Local energies of the spin-½ Ising asymmetric sawtooth chain with a field along x and a field along z

Each cell n ∈ ℤ has spins aₙ and bₙ of length ½ (ħ = 1), and

H = Σₙ [aᶻₙbᶻₙ − bᶻₙaᶻₙ₊₁ + 0.75 aᶻₙaᶻₙ₊₁ − aˣₙ − bˣₙ − 0.75 (aᶻₙ + bᶻₙ)].

Bound the ground-state energy per cell, e, by Barta's inequality with Jastrow functions.

Bounds are rounded outwards (lower ones down, upper ones and ⟨H⟩ up). Gaps come from the printed bounds.

No off-diagonal element in the z basis is positive. The ground state is then nonnegative, so for any ψ > 0, e is an average of the local energy Hψ/ψ per cell over configurations, and at least its minimum. A pattern lists the sites in the order a₁, b₁, a₂, … and repeats.

For ψ = 1 the local energy is −1.5625 on ↑↑, −0.8125 on ↑↓, −0.0625 on ↓↓, −1.1875 on ↑↑↑↓, −1.6875 on ↑↓↓↑ and −79/48 on ↑↑↑↓↓↑, and a search of all patterns finds nothing lower than −1.6875.

For ψ = Πₙ u^(bᶻₙ) v^(2 aᶻₙbᶻₙ) w^(2 bᶻₙaᶻₙ₊₁), lowering aᶻₙ multiplies ψ by v^(−2bᶻₙ) w^(−2bᶻₙ₋₁); lowering bᶻₙ, by u⁻¹ v^(−2aᶻₙ) w^(−2aᶻₙ₊₁) (with the values before the move).

pattern | local energy | at u = 5/3, v = 4/5, w = 5/4
↑↑ | −0.5625 − 0.5(u⁻¹v⁻¹w⁻¹ + v⁻¹w⁻¹) | −1.3625
↑↓ | 0.1875 − 0.5(vw + uvw) | −1.1458
↓↑ | 0.1875 − 0.5(u⁻¹vw + vw) | −0.6125
↓↓ | 0.9375 − 0.5(v⁻¹w⁻¹ + uv⁻¹w⁻¹) | −0.3958
↑↑↓↑ | −0.5625 − 0.25(u⁻¹v⁻¹w + u⁻¹vw⁻¹ + v⁻¹w⁻¹ + vw) | −1.3929
↑↑↓↓ | 0.3125 − 0.25(u⁻¹v⁻¹w + uv⁻¹w) − 0.5v⁻¹w | −1.3542
↑↓↓↑ | −0.6875 − 0.25(u⁻¹vw⁻¹ + uvw⁻¹) − 0.5vw⁻¹ | −1.3702
↑↑↑↑↓↑ | −0.5625 − (1/6)(u⁻¹v⁻¹w⁻¹ + u⁻¹v⁻¹w + u⁻¹vw⁻¹ + vw) − (1/3)v⁻¹w⁻¹ | −1.3828

Each piece of the local energy depends on at most three consecutive spins, so a configuration is a path through overlapping words, and the lowest is a cycle. The table shows a few, including the lowest from a search of them all, the pattern ↑↑↓↑, so e ≥ −1.3929.

A matrix-product state of bond dimension 16 gives e ≤ −1.2549. Each row below optimizes one factor for every product of z components of its type. Distances count places in the order above. The factors printed above were simplified, so a row of the same type can do better. A gap is the distance to −1.2549 as a fraction of |e| ≈ 1.2549.

products | factors | e ≥ | gap | some lowest patterns | ⟨H⟩ in ψ | time
one site | 2 | −1.6875 | 34% | ↑↓↓↑ | −0.99999 | 0.01 s
pairs, distance ≤ 1 | 4 | −1.378 | 9.8% | ↑↑↓↑, ↑↑↓↓, ↑↓↓↑ | −1.169 | 0.04 s
pairs, distance ≤ 2 | 6 | −1.280 | 2.0% | ↑↑, ↓↑, ↑↑↓↑ | −1.2531 | 0.02 s
pairs, distance ≤ 3 | 8 | −1.275 | 1.6% | ↑↑, ↓↑, ↑↑↑↓ | −1.25416 | 0.05 s
pairs, distance ≤ 4 | 10 | −1.266 | 0.88% | ↑↑, ↓↑, ↑↑↓↑ | −1.25440 | 0.09 s
pairs, distance ≤ 5 | 12 | −1.2642 | 0.74% | ↑↑↓↑, ↑↑↑↑↑↑↓↑, ↑↑↑↑↑↓↓↑ | −1.25441 | 0.2 s
pairs, distance ≤ 6 | 14 | −1.2636 | 0.69% | ↑↑, ↑↑↑↓, ↑↑↓↑ | not computed | 0.5 s
degree ≤ 4, distance ≤ 2 | 8 | −1.279 | 1.9% | ↑↑, ↓↑, ↑↑↓↑ | −1.2531 | 0.05 s
degree ≤ 4, distance ≤ 3 | 16 | −1.273 | 1.4% | ↑↑, ↑↓, ↓↑ | −1.25429 | 0.2 s

So local energies and that state give −1.2636 ≤ e ≤ −1.2549. The lower bound comes from the optimized factors of the row “pairs, distance ≤ 6”, by a separate certificate that is not printed. For comparison, locally translation-invariant density matrices on seven spins give e ≥ −1.2563 (0.4 s), a gap of 0.0014, which is 6.2 times narrower than the 0.0087 of local energies. Altogether, with those density matrices, −1.2563 ≤ e ≤ −1.2549.